At which order in the interaction does each density-matrix bound fail? Fluoramine (H₂NF) with N–H at 1.2 Å, (6e, 6o)

The model geometry is Cs, with these bond lengths in Å: N–F 1.40; each N–H 1.03. Angles: H1–N–H2 104°, H1–N–F 103°. From there N–H1 and N–H2 are set to 1.2 Å, the pieces moving rigidly. H is the Coulomb Hamiltonian of 6 electrons in the 6 active orbitals of a ¹A′ CASSCF/def2-SVP solution, with 6 inner orbitals (5 a′, 1 a″) kept full. The orbitals listed are the canonical Hartree–Fock orbitals of this H. This finite model is defined by its integrals in double precision, and its lower bounds say nothing about the continuum.

Orbitals (Cs labels; main atomic weights):
1 (a′): σ(N–F); F 2p 44%, N 2p 41%
2 (a′): σ(N–F, N–H); N 2p 46%, H 1s 29%
3 (a″): σ(N–H); N 2p 57%, H 1s 42%
4 (a′): σ*(N–F, N–H); H 1s 33%, N 2p 23%, N 2s 21%
5 (a″): σ*(N–H); H 1s 56%, N 2p 39%
6 (a′): σ*(N–F); N 2p 53%, H 1s 23%

The determinant Φ with occupations |222000⟩ lies at −154.7895 hartree. E is H's lowest singlet eigenvalue, in millihartree (mEh) from there, and −E will be called the correlation energy. Now let F be Φ's Fock operator and H(λ) = F + λ(H − F), with integrals again in double precision. E(λ) is its lowest singlet eigenvalue minus ⟨Φ|H(λ)|Φ⟩. How do the lower bounds on E(λ)/λ² depend on λ?

Energy bounds are rounded outwards (lower ones down, upper ones up). The gaps and percentages that follow come from the printed numbers.

⟨H⟩ is linear in the one- and two-electron density matrices (the moments), so its minimum under conditions that every state obeys is a lower bound, here certified in interval arithmetic. The minimizing moments are called the optimum. With annihilators a, occupations n = a†a and their total N, ⟨B†B⟩ ≥ 0 for any linear combination B of monomials aa (D), a†a† (Q) or a†a (G). For aaa (T1) or a†aa (T2), the three-electron terms cancel in ⟨B†B + BB†⟩ ≥ 0. The moments are spin-invariant, and obey the sum rules ⟨X(N − 6)⟩ = ⟨XS_z⟩ = 0 for X = 1 or a†a.

The orbital energies are −807, −677, −597, 436, 492, 506 mEh. As λ → 0, E/λ² tends to the MP2 energy. In it, moving electrons i,j → a,b gives −c(x² + y² − xy)/Δ, with the repulsion integrals x = (i,a|j,b) and y = (i,b|j,a), the rise Δ in orbital energies, and c = 1, 2 or 4 orderings of the indices. The largest terms are:
1,2 → 4,6: (1,4|2,6) = 108 and (1,6|2,4) = 54, so −4×(108² + 54² − 108×54)/2426 = −14.4
2,3 → 5,6: (2,5|3,6) = −33 and (2,6|3,5) = −90, so −4×(33² + 90² − 33×90)/2272 = −10.9
3,3 → 5,5: (3,5|3,5) = 149, so −149²/2178 = −10.2
1,3 → 4,5: (1,4|3,5) = −85 and (1,5|3,4) = −28, so −4×(85² + 28² − 85×28)/2332 = −9.7
1,1 → 4,4: (1,4|1,4) = 151, so −151²/2486 = −9.2
2,2 → 6,6: (2,6|2,6) = 129, so −129²/2366 = −7.0
2,3 → 4,5: (2,4|3,5) = −58 and (2,5|3,4) = −35, so −4×(58² + 35² − 58×35)/2202 = −4.6
From unrounded integrals, all terms add up to −78.27 (uncertified).

Bounds on E/λ², from above by the numerically exact full-CI state Ψ, with each gap as a share of that correlation energy. Pauli caps each spin orbital at one electron, and – was not solved.
λ | weight of Φ | upper | D+Pauli | DQ | DG | DQG | DQG+T1 | DQG+T1+T2
1/32 | 0.99997 | −78.810 | −24248 (30668%) | −310 (293%) | −83.27 (5.7%) | −81.24 (3.1%) | −79.063 (0.32%) | –
1/16 | 0.99987 | −79.366 | −12284 (15378%) | −312 (293%) | −83.88 (5.7%) | −81.85 (3.1%) | −79.616 (0.31%) | –
1/8 | 0.9994 | −80.5179 | −6305 (7731%) | −316 (292%) | −85.15 (5.8%) | −83.11 (3.2%) | −80.769 (0.31%) | −80.5187 (0.00099%)
1/4 | 0.9976 | −82.9931 | −3323 (3904%) | −325 (292%) | −87.91 (5.9%) | −85.85 (3.4%) | −83.275 (0.34%) | −82.9974 (0.0052%)
1/2 | 0.9892 | −88.7684 | −1850 (1984%) | −347 (291%) | −94.50 (6.5%) | −92.38 (4.1%) | −89.264 (0.56%) | −88.7977 (0.033%)
1 | 0.938 | −105.328 | −1177 (1017%) | −409 (288%) | −113.96 (8.2%) | −111.58 (5.9%) | −106.998 (1.6%) | −105.573 (0.23%)
2 | 0.296 | −197.086 | −981 (398%) | −750 (281%) | −208.11 (5.6%) | −204.58 (3.8%) | −200.71 (1.8%) | −198.291 (0.61%)
−1/2 | 0.9931 | −70.9897 | −2404 (3286%) | −280 (294%) | −74.90 (5.5%) | −73.15 (3.0%) | −71.520 (0.75%) | −71.0029 (0.019%)
−1 | 0.976 | −65.6701 | −1381 (2003%) | −258.6 (294%) | −69.57 (5.9%) | −68.05 (3.6%) | −66.732 (1.6%) | −65.7487 (0.12%)
seconds at λ = 1 | – | – | 0.02 | 0.02 | 0.03 | 0.04 | 0.08 | 0.4

If a gap in E goes as λᵖ, then doubling λ multiplies the gap in E/λ² by 2ᵖ⁻².
conditions | λ | p
D+Pauli | 1/32 to 1/16 | 2 + log₂(12204.634/24169.19) = 1.0
DQ | 1/32 to 1/16 | 2 + log₂(232.634/231.19) = 2.0
DG | 1/32 to 1/16 | 2 + log₂(4.514/4.46) = 2.0
DQG | 1/32 to 1/16 | 2 + log₂(2.484/2.43) = 2.0
DQG+T1 | 1/32 to 1/16 | 2 + log₂(0.250/0.253) = 2.0
DQG+T1+T2 | 1/4 to 1/2 | 2 + log₂(0.0293/0.0043) = 4.8
To judge by these couplings: D+Pauli fails already at first order; DQ, DG, DQG and DQG+T1 get the second-order (MP2) term wrong; DQG+T1+T2 has an error that falls much faster than λ².

An eigenvalue is the least value of a condition's mean square over B with coefficients of norm 1. These are uncertified, like the moments below (– if above −10⁻⁵).
λ | 1/8 | 1/4 | 1/2 | 1 | 2 | −1/2 | −1
G at the DQ optimum | −0.016 | −0.065 | −0.25 | −0.92 | −2.0 | −0.17 | −0.44
T1 at the DQG optimum | −0.00006 | −0.00022 | −0.00089 | −0.0058 | −0.053 | −0.00061 | −0.0018
T2 at the DQG optimum | −0.00010 | −0.00031 | −0.0013 | −0.0084 | −0.076 | −0.0012 | −0.0033

At λ = 1/4, the DQ optimum violates G, for example on orbitals 4 [σ*(N–F, N–H)] and 6 [σ*(N–F)]. Take B₁ = a†₄↑a₆↓ and B₂ = a†₆↑a₄↓.
rounded mean of | Ψ | DQ
B₁†B₁ = (1−n₄↑)n₆↓ = n₆↓ − n₄↑n₆↓ | 0.0005 | −0.0003
B₂†B₂ = n₄↓(1−n₆↑) = n₄↓ − n₄↓n₆↑ | 0.0006 | −0.0003
B₁†B₂ = a†₆↓a₄↑a†₆↑a₄↓ = −a†₆↑a†₆↓a₄↓a₄↑ | −0.0003 | −0.0021
The last column's −0.0003 for B₁ is already impossible, and the cross term makes it worse. For B = B₁ + B₂, ⟨B†B⟩ = −0.0003 − 0.0003 − 2×0.0021 = −0.0048, against 0.0005 in Ψ.

At λ = 1/4, the DQG optimum violates T1, for example on orbitals 1 [σ(N–F)], 3 [σ(N–H)] and 4 [σ*(N–F, N–H)]. Take B₁ = a₄↓a₃↑a₁↑ and B₂ = a₄↑a₃↓a₁↑ (braces are anticommutators).
rounded mean of | Ψ | DQG
{B₁†, B₁} = n₁↑n₃↑n₄↓ + (1−n₁↑)(1−n₃↑)(1−n₄↓) = 1 − n₁↑ − n₃↑ − n₄↓ + n₁↑n₃↑ + n₁↑n₄↓ + n₃↑n₄↓ | 0.00036 | 0.00005
{B₂†, B₂} = n₁↑n₃↓n₄↑ + (1−n₁↑)(1−n₃↓)(1−n₄↑) | 0.00019 | −0.00001
{B₁†, B₂} = [n₁↑ + (1−n₁↑)]a†₃↑a†₄↓a₄↑a₃↓ = a†₃↑a†₄↓a₄↑a₃↓ | 0.00007 | 0.00008
The last column's −0.00001 for B₂ is already impossible, and the cross term makes it worse. For B = B₁ − B₂, ⟨B†B + BB†⟩ = 0.00005 − 0.00001 − 2×0.00008 = −0.00012, against 0.00041 in Ψ.

At λ = 1/4, the DQG optimum violates T2, for example on orbitals 1 [σ(N–F)], 4 [σ*(N–F, N–H)] and 6 [σ*(N–F)]. Take B₁ = a†₆↓a₆↑a₁↑ and B₂ = a†₆↓a₄↑a₁↑.
rounded mean of | Ψ | DQG
{B₁†, B₁} = n₁↑n₆↑(1−n₆↓) + (1−n₁↑)(1−n₆↑)n₆↓ = n₆↓ + n₁↑n₆↑ − n₁↑n₆↓ − n₆↑n₆↓ | 0.00049 | 0.00039
{B₂†, B₂} = n₁↑n₄↑(1−n₆↓) + (1−n₁↑)(1−n₄↑)n₆↓ | 0.00030 | 0.00003
{B₁†, B₂} = [n₁↑(1−n₆↓) − (1−n₁↑)n₆↓]a†₆↑a₄↑ = (n₁↑ − n₆↓)a†₆↑a₄↑ | 0.00025 | 0.00023
In the last column the cross term's size exceeds the Cauchy–Schwarz limit √(0.00039×0.00003) = 0.00011. For B = B₁ − 2B₂, ⟨B†B + BB†⟩ = 0.00039 + 4×0.00003 − 4×0.00023 = −0.00041, against 0.00069 in Ψ.

At λ = 2, the DQ optimum violates G, for example on orbitals 1 [σ(N–F)], 3 [σ(N–H)] and 6 [σ*(N–F)]. Take B₁ = a†₃↑a₆↑ and B₂ = a†₃↑a₁↑.
rounded mean of | Ψ | DQ
B₁†B₁ = (1−n₃↑)n₆↑ = n₆↑ − n₃↑n₆↑ | 0.103 | 0.135
B₂†B₂ = n₁↑(1−n₃↑) = n₁↑ − n₁↑n₃↑ | 0.217 | 0.058
B₁†B₂ = (1 − n₃↑)a†₆↑a₁↑ | −0.007 | 0.402
In the last column the cross term's size exceeds the Cauchy–Schwarz limit √(0.135×0.058) = 0.088. For B = B₁ − B₂, ⟨B†B⟩ = 0.135 + 0.058 − 2×0.402 = −0.611, against 0.334 in Ψ.

At λ = −1, the DG optimum violates Q, for example on orbitals 2 [σ(N–F, N–H)] and 6 [σ*(N–F)]. Take B₁ = a†₆↑a†₆↓ and B₂ = a†₂↑a†₂↓.
rounded mean of | Ψ | DG
B₁†B₁ = (1−n₆↑)(1−n₆↓) = 1 − n₆↑ − n₆↓ + n₆↑n₆↓ | 0.9874 | 0.9889
B₂†B₂ = (1−n₂↑)(1−n₂↓) = 1 − n₂↑ − n₂↓ + n₂↑n₂↓ | 0.0031 | 0.0029
B₁†B₂ = a₆↓a₆↑a†₂↑a†₂↓ = a†₂↑a†₂↓a₆↓a₆↑ | 0.0465 | 0.0625
In the last column the cross term's size exceeds the Cauchy–Schwarz limit √(0.9889×0.0029) = 0.0536. For B = B₁ − 13B₂, ⟨B†B⟩ = 0.9889 + 169×0.0029 − 26×0.0625 = −0.1460, against 0.3023 in Ψ.

The DQ gap is 35 times the DG gap with repulsion (λ = 1), and 49 times it with attraction (λ = −1).